Building the Kantorovich potential of four electrons on 9 sites of a simple cubic lattice

A finite lattice model has four electrons, at most one per site. The sites are A (0,1,0), B (0,0,1), C (0,1,1), D (0,1,2), E (0,2,2), F (0,1,3), G (0,2,3), H (1,2,3), J (1,3,3). The softened Coulomb pair energy 240/(r + 2) is rounded to w = 80, 70, 64, 60, 57, 54, 50, 48, 46, 45, 42 at squared distances r² = 1, 2, 3, 4, 5, 6, 8, 9, 10, 11, 14. The mean occupations are ρ = A 0.2, B 0.55, C 0.5, D 0.4, E 0.3, F 0.4, G 0.5, H 0.6, J 0.55. A plan is a mixture of configurations (lists of occupied sites) with these means, and V is the least mean repulsion of any plan. No quantum state with these occupations has less.

The pair energies are
   B  C  D  E  F  G  H  J
A 70 80 60 57 48 46 45 42
B    80 70 57 57 50 48 42
C       80 70 60 57 54 48
D          80 80 70 64 54
E             70 80 70 64
F                80 70 57
G                   80 70
H                      80

Given any potential u on the sites, call a configuration's repulsion minus its sum of u its net energy. If c is the lowest of the 126 net energies, averaging gives V ≥ c + Σ u_i ρ_i. Start from the Hartree potential Σ_{j≠i} w_ij ρ_j, rounded: u = A 212, B 199, C 224, D 250, E 255, F 237, G 236, H 221, J 202. The lowest is AEFJ, with c = 338 − 212 − 255 − 237 − 202 = −568, so V ≥ −568 + 896.85 = 328.85.

If every lowest configuration has at most k electrons in a set S, but ρ(S) > k, raising u on S by δ gains δ(ρ(S) − k), until a fuller configuration ties. Each step scans many sets for an S with a large gain. It lists the configurations that are lowest, then one that ties with them soonest and its present net energy. A site written twice counts double, and is raised by 2δ.
1. S = BCHJ has ρ = 2.2 but gets 1 from AEFJ. CEFJ has 2 there, at 369 − 224 − 255 − 237 − 202 = −549, so δ = 19. Now u = (212, 218, 243, 250, 255, 237, 236, 240, 221), c = −587, V ≥ 351.65.
2. S = BCDGH has ρ = 2.55 but gets at most 1 from AEFJ, CEFJ. BCEH has 3 there, at 379 − 218 − 243 − 255 − 240 = −577, so δ = 10/2 = 5. Now u = (212, 223, 248, 255, 255, 237, 241, 245, 221), c = −592, V ≥ 359.4.
3. S = BDFGHJ has ρ = 3 but gets 2 from BCEH, CEFJ. BDEH has 3 there, at 389 − 223 − 255 − 255 − 245 = −589, so δ = 3. Now u = (212, 226, 248, 258, 255, 240, 244, 248, 224), c = −598, V ≥ 362.4.
4. S = ABCDFG has ρ = 2.55 but gets 2 from BCEH, BDEH, BDHJ, BEFJ, CDHJ, CEFJ. ADGH has 3 there, at 365 − 212 − 258 − 244 − 248 = −597, so δ = 1. Now u = (213, 227, 249, 259, 255, 241, 245, 248, 224), c = −600, V ≥ 362.95.
5. S = FGHJ has ρ = 2.05 but gets at most 2 from ADGH, BCEH, BCGH, BDEH, BDHJ, BEFJ, CDHJ, CEFJ. CFHJ has 3 there, at 369 − 249 − 241 − 248 − 224 = −593, so δ = 7. Now u = (213, 227, 249, 259, 255, 248, 252, 255, 231), c = −614, V ≥ 363.3.
6. S = ABCDF has ρ = 2.05 but gets 2 from ADGH, BCGH, BDHJ, BEFJ, CDHJ, CEFJ, CFHJ. BCFJ has 3 there, at 344 − 227 − 249 − 248 − 231 = −611, so δ = 3. Now u = (216, 230, 252, 262, 255, 251, 252, 255, 231), c = −620, V ≥ 363.45.
7. S = GJ has ρ = 1.05 but gets 1 from ADGH, BCFJ, BCGH, BDHJ, BEFJ, CDHJ, CEFJ, CFHJ. ADGJ has 2 there, at 342 − 216 − 262 − 252 − 231 = −619, so δ = 1. Now u = (216, 230, 252, 262, 255, 251, 253, 255, 232), c = −621, V ≥ 363.5.
8. S = BCDDEFFGH has ρ = 4.05 but gets at most 4 from ADGH, ADGJ, BCFJ, BCGH, BDGJ, BDHJ, BEFJ, CDHJ, CEFJ, CFHJ. BCFH has 5 there, at 369 − 230 − 252 − 251 − 255 = −619, so δ = 2. Now u = (216, 232, 254, 266, 257, 255, 255, 257, 232), c = −629, V ≥ 363.6.

The lowest configurations can now be mixed into ρ, and such a plan attains the bound:
probability | configuration | repulsion | sum of u
0.2 | ADGH | 60 + 46 + 45 + 70 + 64 + 80 = 365 | 994
0.2 | BCGH | 80 + 50 + 48 + 57 + 54 + 80 = 369 | 998
0.2 | CEFJ | 70 + 60 + 48 + 70 + 64 + 57 = 369 | 998
0.1 | BDGJ | 70 + 50 + 42 + 70 + 54 + 70 = 356 | 985
0.1 | BDHJ | 70 + 48 + 42 + 64 + 54 + 80 = 358 | 987
0.05 | BCFJ | 80 + 57 + 42 + 60 + 48 + 57 = 344 | 973
0.05 | BEFH | 57 + 57 + 48 + 70 + 70 + 70 = 372 | 1001
0.05 | BEFJ | 57 + 57 + 42 + 70 + 64 + 57 = 347 | 976
0.05 | CFHJ | 60 + 54 + 48 + 70 + 57 + 80 = 369 | 998
Hence V = 0.2·365 + 0.2·369 + 0.2·369 + 0.1·356 + 0.1·358 + 0.05·344 + 0.05·372 + 0.05·347 + 0.05·369 = 363.6, which is 84.76 below the mean field, Σ_{i<j} w_ij ρ_i ρ_j = 448.36. Relative to that 84.76, the gap was 41% initially, 5.0% after step 2, 0.77% after step 4, 0.18% after step 6 and 0.12% after step 7.

A state with this density exceeds V by its mean net energy above c. The next configurations are ADFJ (1 above), BDGH (1 above), CDFJ (1 above), CDGJ (1 above), ADFH (2 above) and ADGJ (2 above), which ties with one other. So any state with this density, quantum or classical, whose repulsion is at most 363.7 has at least 90% of its probability on the twelve lowest ones.